Raising a lower bound with many small moment matrices: 4 electrons in 4 orbitals of [1.1.1]propellane with its C2–C5 bond stretched to 2.30 Å

[1.1.1]propellane (C₅H₆, SMILES C1C23CC12C3, with its heavy atoms numbered from the left), with its C2–C5 bond stretched from 1.51 to 2.30 Å. Bond lengths in Å: C4–C5 1.37; C2–C4 1.67. We keep 4 electrons in 4 delocalized RHF/6-31G orbitals, named by their main parts, and freeze the other 32. Filled in the mean field: 1 = σ(C2–C4–C5) + sp(C2), 2 = σ(C2–C4–C5) − sp(C2). Empty: 3 = π*(C4–C5) + p(C2), 4 = π*(C4–C5) − p(C2).

Let a_p and b_p remove an up and a down electron from orbital p, and E_pq = a_p†a_q + b_p†b_q. Then H = Σ h_pq E_pq + ½ Σ (pq|rs) (E_pq E_rs − δ_qr E_ps) is defined by these rounded integrals, with h_pq = h_qp and (pq|rs) = (qp|rs) = (rs|pq). Any others are set to zero. That can drop small repulsion integrals, apart from their mean field, which we add to h. With that and the rounding, this H is only a model of the active space. Energies are in millihartree.
h11 = −1644, h22 = −1553, h33 = −1195, h44 = −1163, h12 = 89, h13 = −150, h14 = 105, h23 = 8, h24 = 32, h34 = 173
(11|11) = 431, (11|22) = 378, (11|33) = 402, (11|44) = 402, (22|22) = 486, (22|33) = 346, (22|44) = 424, (33|33) = 427, (33|44) = 383, (44|44) = 484
(12|12) = 93, (13|13) = 95, (14|14) = 58, (23|23) = 36, (24|24) = 84, (34|34) = 88
(11|12) = −2, (11|13) = 24, (11|14) = −30, (11|23) = −29, (11|24) = 27, (11|34) = −16, (22|12) = −87, (22|13) = 67, (22|14) = −8, (22|23) = 8, (22|24) = −53, (22|34) = −73, (33|12) = 16, (33|13) = −18, (33|14) = −34, (33|23) = −28, (33|24) = 11, (33|34) = −2, (44|12) = −7, (44|13) = 78, (44|14) = 5, (44|23) = 24, (44|24) = 17, (44|34) = −40
(12|13) = −41, (12|14) = 32, (12|23) = 9, (12|24) = 58, (12|34) = 68, (13|23) = 20, (13|24) = 10, (13|34) = −53, (14|23) = 29, (14|24) = 21, (14|34) = 42, (23|24) = −6, (23|34) = −3, (24|34) = 51

E₀ is the lowest energy of this finite-basis H for 4 electrons with total spin 0. ⟨H⟩ is linear in the moments γ_pq = ⟨E_pq⟩ and Γ(pq|rs) = ⟨E_pq E_rs⟩ − δ_qr γ_ps, the spin-free one- and two-electron reduced density matrices (RDMs). As H is real, we can take the state to be real, with γ_pq = γ_qp and Γ(pq|rs) = Γ(rs|pq) = Γ(qp|sr). Minimizing ⟨H⟩ over all values of the moments that meet a chosen set of necessary conditions is a semidefinite program, and gives a lower bound (the variational 2-RDM method, or bootstrap).

Our operators are the excitations E_pq, the triplet excitations M_pq = √6 b_p†a_q, the singlet pairs S_pq = b_q a_p + b_p a_q, the triplet pairs T_pq = √6 a_q a_p, the hole pairs S† and T†, and c_p = √2 a_p and c†. The square roots only clear fractions. Averaging a state over all directions of its spin leaves γ and Γ unchanged, so we always do so, for trial states too. Then γ and Γ determine the averages of our operators' products. Normal ordering gives
⟨M_pq†M_rs⟩ = 3δ_pr γ_qs − Γ(qp|rs) − 2Γ(qs|rp)
⟨S_pq†S_rs⟩ = Γ(pr|qs) + Γ(ps|qr)

The N-representability conditions that we impose are:
- Sum rules, two for the number of electrons and one for the total spin: Σ γ_pp = 4, Σ_r Γ(pq|rr) = 3γ_pq and Σ_r Γ(pr|rq) = 0.
- Box bounds: 0 ≤ γ_pp ≤ 2, 0 ≤ Γ(pp|qq) ≤ 4, and any other γ is within ±1 and Γ within ±2.
- ⟨A†A⟩ ≥ 0 for each single operator A above.
- The square O†O has ⟨O†O⟩ ≥ 0 for every real combination O of the operators in a chosen basis, so that their moment matrix ⟨A†B⟩ is positive semidefinite. It has a block for each type of operator, and the constant 1 counts as type E. Complete blocks give the P (S, T), Q (S†, T†) and G (E, M) conditions.

This H is small enough to diagonalize, so we do that first. To make a trial state, we take the main kets of the exact lowest state, and optimize and round their amplitudes. This trial state, which we don't normalize, gives an upper bound. In its kets, pq creates the singlet pair a_p†b_q† + a_q†b_p†, and pp creates a_p†b_p†.
ψ = 200|11 22⟩ − 23|22 33⟩ − 20|11 44⟩ − 7|11 33⟩ − 7|22 44⟩ − 5|14 23⟩ + 4|11 23⟩ + 4|12 34⟩ + 4|12 44⟩ + 3|12 33⟩ − 3|14 22⟩ + 3|33 44⟩ + 2|11 34⟩
Its energy is U ≈ −4178.971, and its correlation energy, counted from its first ket, is 28. The orbitals hold 1.96, 1.97, 0.04 and 0.03 electrons. By the gap we mean U minus the lower bound, and by a gain or loss a rise or fall of the lower bound. We also solve with complete blocks beforehand, and use that bound and E₀ to judge our progress and decide when to stop.

We start with these operators in the basis:
Complete blocks: S†, T†
The bound is then −4560.

Small matrices are cheaper than large ones, so instead of enlarging that basis we now choose small sets of operators of one type, and require each set's own moment matrix to be positive semidefinite. Sets may overlap. A step can start a new set, extend one, or merge two, and its cost is the number of new entries below the diagonal. At each step we look for moves that would rule out the current minimizer, and shortlist them by cheap estimates that use ψ. We try each candidate by solving again, and keep the one that gains most for its cost. Those that we show or work through are picked afterwards: the best of each sort of move, and a random sample of the others. Choices are made before rounding, and ties or very near ties are broken arbitrarily. Gains, losses and computed bounds follow from the rounded gaps, so a very small gain or loss shows as zero. Moments, matrix entries, weights and other diagnostics are each rounded from unrounded values, so they can disagree in the last digits, or show as zero when small. Numbers are computed in floating point unless they are called proved. Proved bounds are rounded outwards, and the windows between them come from the printed numbers, as do percentages. By the minimizer we mean the optimal moments, taken near their analytic centre if they aren't unique.

Steps 1 to 4, showing only what we keep:
step | gap | choice | cost | gain
1 | 381 | start {S33, S44} | 1 | 154
2 | 226.6 | start {S33, S34} | 1 | 50.3
3 | 176.3 | start {S23, S44} | 1 | 23.1
4 | 153.2 | start {M13, M34} | 1 | 12.0

The dual solution is a certificate: it writes ⟨H⟩ as the bound plus nonnegative terms, such as weighted squares. A term's slack is its value in ψ, so the slacks add up to the gap and show where the bound, or ψ, falls short. In a tight certificate, an operator's square can therefore have a large weight only if the operator nearly annihilates ψ. A certificate's split into squares isn't unique, so squares that we quote in different places can come from different splits.

Step 5. The gap is 141.2. We try 18 candidates, and show 4.
Slack in each block or other part of the certificate, leaving out any that rounds to zero: single operators 2, M 2, S 5, S† 121, T† 11.
Terms with most slack, taking at most one from each block: the square of S14† − 0.87 S13† + 0.82 S34† + 0.79 S24† + … with weight 51 has 67.
The off-diagonal moments that lower the minimizer's energy most, relative to ψ, are Γ(13|34) = 0.36 (0.00 in ψ; coefficient −106 in ⟨H⟩, counting every term with this moment), Γ(24|24) = −0.58 (−0.20 in ψ; coefficient 84 in ⟨H⟩) and Γ(24|43) = −0.30 (0.00 in ψ; coefficient 102 in ⟨H⟩).
candidate | a violated O | ⟨O†O⟩ | in ψ | cost | gain
add S22 to {S33, S44} | S44 + 0.4 S22 | −0.23 | 0.36 | 2 | 10.1
add S24 to {S33, S34} | S24 + S34 | −1.2 | 0.02 | 2 | 20.9
start {E24, E34} | E34 + 0.8 E24 | −0.40 | 0.045 | 1 | 13.2
start {S24, S34} | S24 + S34 | −1.2 | 0.02 | 1 | 17.6
We start {S24, S34}.

Step 6. The gap is 123.6. We try 18 candidates, and show 6.
The minimizer has Γ(34|34) = −0.13 (0.02 in ψ; coefficient 88 in ⟨H⟩), Γ(24|34) = −0.13 (0.00 in ψ; coefficient 102 in ⟨H⟩), Γ(23|33) = −0.07 (0.00 in ψ; coefficient −56 in ⟨H⟩), Γ(22|33) = 0.31, Γ(23|32) = −0.03, Γ(33|33) = 0.14 and Γ(44|44) = 0.13. For O = S44 + 0.8 S23 + 0.8 S33,
⟨O†O⟩ = 2Γ(44|44) + 0.64[Γ(22|33) + Γ(23|32)] + 1.28Γ(33|33) + 3.2Γ(24|34) + 3.2Γ(34|34) + 2.56Γ(23|33) = 0.26 + 0.18 + 0.18 − 0.42 − 0.42 − 0.18 = −0.40, against 0.14 in ψ.
candidate | a violated O | ⟨O†O⟩ | in ψ | cost | gain
merge {S33, S44} and {S23, S44} | S44 + 0.8 S23 + 0.8 S33 | −0.40 | 0.14 | 1 | 5.6
add S13 to {S33, S44} | S13 − S33 | −0.71 | 0.065 | 2 | 8.9
add S14 to {S33, S34} | S34 + 0.9 S14 | −0.82 | 0.034 | 2 | 27.1
add S14 to {S24, S34} | S34 + 0.9 S14 | −0.82 | 0.034 | 2 | 33.3
start {M14, M34} | M14 − M34 | −1.2 | 0.09 | 1 | 10.5
start {S14, S34} | S34 + 0.9 S14 | −0.82 | 0.034 | 1 | 27.1
We start {S14, S34}.

Step 7. The gap is 96.5. We try 21 candidates, and show 8.
Slack by part: single operators 1, M 3, S 7, S† 72, T† 14.
Terms with most slack: the square of S13† + 0.55 S23† + 0.4 S22† + 0.32 S44† + … with weight 88 has 36; the square of T12† + 0.46 T24† + 0.35 T23† − 0.21 T34† + … with weight 44 has 11.
Off the diagonal, the energy is lowered most by Γ(13|34) = 0.42 (0.00 in ψ; coefficient −106 in ⟨H⟩), γ34 = −0.12 (0.00 in ψ; coefficient 346 in ⟨H⟩) and Γ(11|23) = 0.73 (0.08 in ψ; coefficient −58 in ⟨H⟩).
candidate | a violated O | ⟨O†O⟩ | in ψ | cost | gain
merge {S33, S44} and {S33, S34} | S34 + 0.9 S33 + 0.9 S44 | −0.72 | 0.15 | 1 | 6.3
merge {S33, S34} and {S24, S34} | S24 + 0.9 S33 + 0.8 S34 | −0.73 | 0.065 | 1 | 4.0
add M24 to {M13, M34} | M13 + M34 − 0.8 M24 | −0.85 | 0.11 | 2 | 7.9
add S13 to {S33, S34} | S33 − 0.9 S13 + 0.9 S34 | −0.73 | 0.079 | 2 | 7.0
add S24 to {S14, S34} | S34 + 0.7 S14 + 0.7 S24 | −0.16 | 0.023 | 2 | 6.2
start {E12, E34} | E12 + 0.8 E34 | −0.27 | 0.017 | 1 | 4.7
start {E13, E21, E43} | E43 − 0.9 E13 + 0.7 E21 | −0.56 | 0.033 | 3 | 8.6
start {E13, E34, E43} | E43 − 0.9 E13 + 0.8 E34 | −0.59 | 0.10 | 3 | 9.2
We merge {S33, S44} and {S33, S34}.

Step 8. The gap is 90.2. We try 24 candidates, and show 6.
candidate | a violated O | ⟨O†O⟩ | in ψ | cost | gain
merge {S24, S34} and {S14, S34} | S34 + 0.9 S14 + 0.9 S24 | −0.28 | 0.032 | 1 | 7.0
add S14 to {S24, S34} | S34 + 0.9 S14 + 0.9 S24 | −0.28 | 0.032 | 2 | 7.0
add S22 to {S33, S34, S44} | S44 + 0.4 S22 | −0.23 | 0.36 | 3 | 3.7
start {E13, E31, E43} | E13 − 0.9 E43 + 0.3 E31 | −0.33 | 0.10 | 3 | 6.3
start {E13, E34, E43} | E43 + 0.9 E34 − 0.8 E13 | −0.49 | 0.10 | 3 | 6.2
start {S24, S44} | S24 + 0.9 S44 | −0.32 | 0.044 | 1 | 0.3
We merge {S24, S34} and {S14, S34}.

Step 9. The gap is 83.2. We try 24 candidates, and show 5.
candidate | a violated O | ⟨O†O⟩ | in ψ | cost | gain
add M31 to {M13, M34} | M13 + 0.7 M34 − 0.3 M31 | −0.22 | 0.27 | 2 | 2.5
add M42 to {M13, M34} | M34 + 0.8 M13 − 0.3 M42 | −0.49 | 0.51 | 2 | 7.7
add S14 to {S23, S44} | S14 + 0.8 S23 + 0.8 S44 | −0.32 | 0.032 | 2 | 2.4
start {E13, E34, E42} | E13 − E34 − 0.5 E42 | −0.51 | 0.53 | 3 | 7.0
start {E14, E32} | E14 + 0.4 E32 | −0.22 | 0.22 | 1 | 3.6
We add M42 to {M13, M34}.

Step 10. The gap is 75.5. We try 20 candidates, and show 5.
The minimizer has Γ(34|34) = −0.16 (0.02 in ψ; coefficient 88 in ⟨H⟩), Γ(13|13) = −0.52 (−0.23 in ψ; coefficient 95 in ⟨H⟩), Γ(11|11) = 1.78, Γ(14|14) = −0.04, Γ(33|33) = 0.15 and Γ(44|44) = 0.17. For O = S33 + 0.6 S44 + 0.3 S11,
⟨O†O⟩ = 2Γ(33|33) + 0.72Γ(44|44) + 0.18Γ(11|11) + 2.4Γ(34|34) + 1.2Γ(13|13) + 0.72Γ(14|14) = 0.30 + 0.12 + 0.32 − 0.38 − 0.62 − 0.03 = −0.29, against 0.15 in ψ.
candidate | a violated O | ⟨O†O⟩ | in ψ | cost | gain
add S11 to {S33, S34, S44} | S33 + 0.6 S44 + 0.3 S11 | −0.29 | 0.15 | 3 | 7.5
add S13 to {S33, S34, S44} | S34 − 0.9 S13 + 0.7 S33 | −0.61 | 0.050 | 3 | 6.6
start {E13, E43} | E43 − 0.8 E13 | −0.23 | 0.055 | 1 | 4.1
start {E14, E32} | E14 + 0.4 E32 | −0.16 | 0.22 | 1 | 2.0
start {M14, M33} | M14 + M33 | −0.29 | 0.038 | 1 | 0.2
We start {E13, E43}.

Step 11. The gap is 71.4. We try 24 candidates, and show 6.
Terms with most slack: the square of S13† + 0.68 S23† + 0.59 S22† + 0.46 S11† + … with weight 78 has 28; the square of T12† + 0.5 T23† + 0.36 T14† − 0.29 T34† + … with weight 26 has 11; the square of M34 + 0.64 M13 − 0.2 M42 with weight 29 has 8.
The minimizer has γ11 = 1.78 (1.96 in ψ) and Γ(33|44) = 0.32 (0.01 in ψ). For A = M11, B = M34 and C = M13,
⟨A†A⟩ = 3γ11 − 3Γ(11|11) = 0.05
⟨A†B⟩ = −Γ(11|34) − 2Γ(13|41) = 0.075, ⟨B†B⟩ = 3γ44 − 2Γ(33|44) − Γ(34|43) = 0.20
⟨A†C⟩ = 3γ13 − 3Γ(11|13) = 0.15, ⟨B†C⟩ = −3Γ(13|43) = −0.15, ⟨C†C⟩ = 3γ33 − 2Γ(11|33) − Γ(13|31) = 0.49
So O = A − 0.6B − 0.4C has ⟨O†O⟩ = −0.082, against 0.058 in ψ.
candidate | a violated O | ⟨O†O⟩ | in ψ | cost | gain
merge {S23, S44} and {S33, S34, S44} | S44 + 0.8 S23 + 0.5 S33 − 0.5 S34 | −0.41 | 0.10 | 2 | 0.8
add M11 to {M13, M34, M42} | M11 − 0.9 M34 − 0.7 M13 + 0.2 M42 | −0.27 | 0.27 | 3 | 2.3
add S11 to {S33, S34, S44} | S33 + 0.6 S44 + 0.3 S11 | −0.31 | 0.15 | 3 | 7.2
start {E12, E34} | E12 + 0.8 E34 | −0.12 | 0.017 | 1 | 0.8
start {E13, E24, E42} | E13 − E24 − 0.7 E42 | −0.67 | 0.72 | 3 | 7.4
start {M13, M31, M33} | M13 + 0.5 M33 − 0.3 M31 | −0.25 | 0.22 | 3 | 3.2
We start {E13, E24, E42}.

Step 12. The gap is 64.0. We try 21 candidates, and show 7.
Slack by part: E 10, M 7, S 7, S† 36, T† 4.
Off the diagonal, the energy is lowered most by Γ(11|23) = 0.70 (0.08 in ψ; coefficient −58 in ⟨H⟩), γ14 = −0.18 (−0.03 in ψ; coefficient 210 in ⟨H⟩) and Γ(14|23) = −0.63 (−0.14 in ψ; coefficient 58 in ⟨H⟩).
The minimizer has Γ(14|34) = −0.20 (0.00 in ψ; coefficient 84 in ⟨H⟩), Γ(11|33) = 0.32, Γ(13|31) = −0.01 and Γ(44|44) = 0.11. For O = S44 + 0.9 S13,
⟨O†O⟩ = 2Γ(44|44) + 0.81[Γ(11|33) + Γ(13|31)] + 3.6Γ(14|34) = 0.22 + 0.25 − 0.72 = −0.25, against 0.048 in ψ.
candidate | a violated O | ⟨O†O⟩ | in ψ | cost | gain
merge {E13, E43} and {E13, E24, E42} | E13 − 0.8 E43 − 0.7 E24 − 0.3 E42 | −0.29 | 0.17 | 2 | 4.2
add E31 to {E13, E24, E42} | E13 − 0.9 E24 + 0.5 E31 − 0.5 E42 | −0.60 | 0.61 | 3 | 7.9
add S13 to {S23, S44} | S44 + 0.9 S13 | −0.25 | 0.048 | 2 | 2.2
start {E14, E32} | E14 + 0.3 E32 | −0.10 | 0.11 | 1 | 1.0
start {E14, E32, E43} | E14 + 0.4 E43 + 0.3 E32 | −0.21 | 0.11 | 3 | 1.7
start {M14, M33, M43} | M14 − 0.9 M43 + 0.7 M33 | −0.75 | 0.10 | 3 | 1.1
start {S13, S34, S44} | S44 + 0.9 S13 − 0.6 S34 | −0.52 | 0.052 | 3 | 0.6
We add E31 to {E13, E24, E42}.

Step 13. The gap is 56.1. We try 20 candidates, and show 8.
The minimizer has Γ(24|44) = −0.11 (0.00 in ψ; coefficient 34 in ⟨H⟩) and Γ(22|33) = 0.33 (0.06 in ψ). For A = M23, B = M24 and C = M44,
⟨A†A⟩ = 3γ33 − 2Γ(22|33) − Γ(23|32) = 0.31
⟨A†B⟩ = 3γ34 − 2Γ(22|34) − Γ(23|42) = −0.41, ⟨B†B⟩ = 3γ44 − 2Γ(22|44) − Γ(24|42) = 0.45
⟨A†C⟩ = −Γ(23|44) − 2Γ(24|43) = 0.24, ⟨B†C⟩ = −3Γ(24|44) = 0.34, ⟨C†C⟩ = 3γ44 − 3Γ(44|44) = 0.26
So O = A + B − C has ⟨O†O⟩ = −1.0, against 0.11 in ψ.
candidate | a violated O | ⟨O†O⟩ | in ψ | cost | gain
merge {E13, E43} and {E13, E24, E31, E42} | E13 − 0.9 E43 − 0.8 E24 + 0.3 E31 − 0.2 E42 | −0.45 | 0.13 | 3 | 7.4
add E33 to {E13, E43} | E13 − E43 − 0.5 E33 | −0.13 | 0.082 | 2 | 1.8
add E43 to {E13, E24, E31, E42} | E13 − E43 − 0.7 E24 + 0.3 E31 | −0.36 | 0.11 | 4 | 7.4
add S13 to {S33, S34, S44} | S33 − 0.7 S13 | −0.20 | 0.062 | 3 | 1.5
start {M23, M24, M44} | M23 + M24 − M44 | −1.0 | 0.11 | 3 | 0.6
start {S13, S24, S33} | S33 − 0.8 S13 − 0.7 S24 | −0.57 | 0.064 | 3 | 0.9
start {S13, S24, S44} | S24 + S44 + 0.8 S13 | −0.59 | 0.054 | 3 | 1.9
start {S13, S33} | S33 − 0.7 S13 | −0.20 | 0.062 | 1 | 0.1
We merge {E13, E43} and {E13, E24, E31, E42}.

Step 14. The gap is 48.7. We try 22 candidates, and show 5.
The minimizer has Γ(14|34) = −0.21 (0.00 in ψ; coefficient 84 in ⟨H⟩), Γ(24|44) = −0.16 (0.00 in ψ; coefficient 34 in ⟨H⟩), Γ(11|33) = 0.39, Γ(12|34) = −0.08, Γ(13|31) = −0.11, Γ(14|32) = −0.03, Γ(22|44) = 0.04, Γ(24|42) = 0.02 and Γ(44|44) = 0.10. For O = S44 + 0.9 S24 + 0.8 S13,
⟨O†O⟩ = 2Γ(44|44) + 0.81[Γ(22|44) + Γ(24|42)] + 0.64[Γ(11|33) + Γ(13|31)] + 3.6Γ(24|44) + 3.2Γ(14|34) + 1.44[Γ(12|34) + Γ(14|32)] = 0.20 + 0.05 + 0.18 − 0.58 − 0.67 − 0.16 = −0.98, against 0.05 in ψ.
candidate | a violated O | ⟨O†O⟩ | in ψ | cost | gain
add M32 to {M13, M34, M42} | M34 + 0.3 M13 + 0.2 M32 | −0.11 | 0.32 | 3 | 1.7
add S12 to {S14, S24, S34} | S14 + 0.9 S34 + 0.3 S12 | −0.083 | 0.14 | 3 | 4.3
start {E21, E24, E42} | E24 + 0.7 E21 + 0.3 E42 | −0.17 | 0.094 | 3 | 1.6
start {M24, M42, M44} | M24 − 0.7 M44 − 0.3 M42 | −0.61 | 0.26 | 3 | 1.1
start {S13, S24, S44} | S44 + 0.9 S24 + 0.8 S13 | −1.0 | 0.05 | 3 | 7.6
We start {S13, S24, S44}.

Step 15. The gap is 41.1. We try 19 candidates, and show 8.
Slack by part: E 5.5, M 3.4, S 7.4, S† 22.2, T† 2.6.
candidate | a violated O | ⟨O†O⟩ | in ψ | cost | gain
merge {S23, S44} and {S13, S24, S44} | S13 + 0.8 S44 + 0.6 S23 + 0.5 S24 | −0.18 | 0.038 | 2 | 1.9
merge {S33, S34, S44} and {S14, S24, S34} | S24 − 0.7 S33 + 0.1 S14 | −0.38 | 0.029 | 4 | 2.8
add S13 to {S33, S34, S44} | S44 − 0.9 S34 + 0.8 S13 | −0.31 | 0.056 | 3 | 2.1
add S22 to {S33, S34, S44} | S44 + 0.4 S33 + 0.3 S22 | −0.25 | 0.17 | 3 | 2.5
add S12 to {S14, S24, S34} | S24 + 0.7 S34 + 0.2 S12 | −0.084 | 0.041 | 3 | 3.1
add S22 to {S13, S24, S44} | S44 + 0.5 S13 + 0.3 S22 | −0.27 | 0.16 | 3 | 4.5
start {M14, M24, M42} | M24 + 0.6 M14 − 0.4 M42 | −0.42 | 0.51 | 3 | 2.1
start {S22, S44} | S44 + 0.3 S22 | −0.12 | 0.16 | 1 | 0.5
We add S22 to {S13, S24, S44}.

Step 16. The gap is 36.6. We try 19 candidates, and show 7.
Terms with most slack: the square of S12† + 0.76 S11† + 0.63 S22† + 0.61 S14† + … with weight 56 has 12; the square of E13 − 0.76 E43 − 0.68 E24 + 0.27 E31 + … with weight 53 has 4.3.
Off the diagonal, the energy is lowered most by γ13 = 0.07 (0.00 in ψ; coefficient −300 in ⟨H⟩), Γ(11|23) = 0.33 (0.08 in ψ; coefficient −58 in ⟨H⟩) and Γ(13|34) = 0.14 (0.00 in ψ; coefficient −106 in ⟨H⟩).
The minimizer has Γ(23|43) = 0.21 (0.00 in ψ; coefficient −6 in ⟨H⟩), Γ(22|44) = 0.05, Γ(24|42) = −0.03 and Γ(33|33) = 0.12. For O = S24 − 0.8 S33,
⟨O†O⟩ = [Γ(22|44) + Γ(24|42)] + 1.28Γ(33|33) − 3.2Γ(23|43) = 0.02 + 0.15 − 0.67 = −0.50, against 0.040 in ψ.
candidate | a violated O | ⟨O†O⟩ | in ψ | cost | gain
merge {S33, S34, S44} and {S13, S22, S24, S44} | S24 − 0.8 S33 + 0.3 S13 + 0.01 S22 | −0.60 | 0.043 | 6 | 7.8
add S11 to {S33, S34, S44} | S33 + 0.9 S44 + 0.2 S11 | −0.23 | 0.080 | 3 | 4.0
add S24 to {S33, S34, S44} | S24 − 0.8 S33 | −0.50 | 0.040 | 3 | 1.6
add S34 to {S13, S22, S24, S44} | S34 − 0.8 S13 − 0.6 S44 | −0.25 | 0.030 | 4 | 1.3
start {M23, M34} | M23 + M34 | −0.89 | 0.085 | 1 | 0.6
start {S14, S33} | S14 − 0.5 S33 | −0.034 | 0.039 | 1 | 0.3
start {S24, S33} | S24 − 0.8 S33 | −0.50 | 0.040 | 1 | 0.8
We add S11 to {S33, S34, S44}.

Steps 17 to 22, showing only what we keep:
step | gap | choice | cost | gain
17 | 32.6 | add S12 to {S11, S33, S34, S44} | 4 | 3.8
18 | 28.75 | add S13 to {S11, S12, S33, S34, S44} | 5 | 4.62
19 | 24.13 | add S12 to {S14, S24, S34} | 3 | 2.40
20 | 21.73 | add E14 to {E13, E24, E31, E42, E43} | 5 | 2.93
21 | 18.80 | add S22 to {S11, S12, S13, S33, S34, S44} | 6 | 3.99
22 | 14.81 | add M31 to {M13, M34, M42} | 3 | 1.91

We stop here to keep the program small. We end with 6 sets and 55 entries, for which the bound is −4191.87 and the gap is 12.90:
set | loss if removed
E13, E14, E24, E31, E42, E43 | 36.2
M13, M31, M34, M42 | 14.77
S23, S44 | 0.00
S13, S22, S24, S44 | 3.39
S12, S14, S24, S34 | 39.6
S11, S12, S13, S22, S33, S34, S44 | 252.5
Merging all the sets of each type would take 66 entries and leave a gap of 11.50.

Completing every block, which gives all of P, Q and G, would leave a gap of 2.502. Adding the T1 and T2 conditions as well, ⟨O†O + OO†⟩ ≥ 0 for every cubic O, would leave 0.266.

The sum-of-squares certificate for the conditions that we chose, rounded to rational numbers and verified in exact arithmetic, proves E₀ ≥ −4191.88. These are some of its main squares:
weight | operator | slack
120 | S12† − 0.22 S22† + 0.2 S14† + 0.18 S23† + … | 0.5
68 | S44 + 0.3 S33 + 0.15 S22 + 0.12 S34 + … | 1.0
55 | E13 − 0.95 E43 − 0.89 E24 − 0.59 E14 + … | 3.2
48 | S11† + 0.77 S22† − 0.17 S23† + 0.16 S44† + … | 0.7
28 | S33 + 0.86 S34 − 0.82 S13 + 0.16 S12 + … | 0.3
24 | M13 + 0.62 M34 − 0.14 M31 − 0.09 M42 | 1.2
Since S12† puts an electron into the nearly full orbital 2, it nearly annihilates ψ, and its square averages to only 0.011 there.
To see why S44 and S22 go together, note that S44|11 44⟩ = S22|11 22⟩. These kets have amplitudes −20 and 200 in ψ, so they cancel in S44 + 0.1 S22. Its square averages to 0.0079 in ψ, against 0.047 for S44 alone.
Since E13 puts an electron into the nearly full orbital 1, it nearly annihilates ψ, and its square averages to only 0.026 there.

With the trial state, we have proved −4191.88 ≤ E₀ ≤ −4178.97, a window of 12.91, or 46% of ψ's correlation energy. Our earlier diagonalization gave E₀ ≈ −4179.23, so the lower bound is off by 12.65 and the upper by 0.26.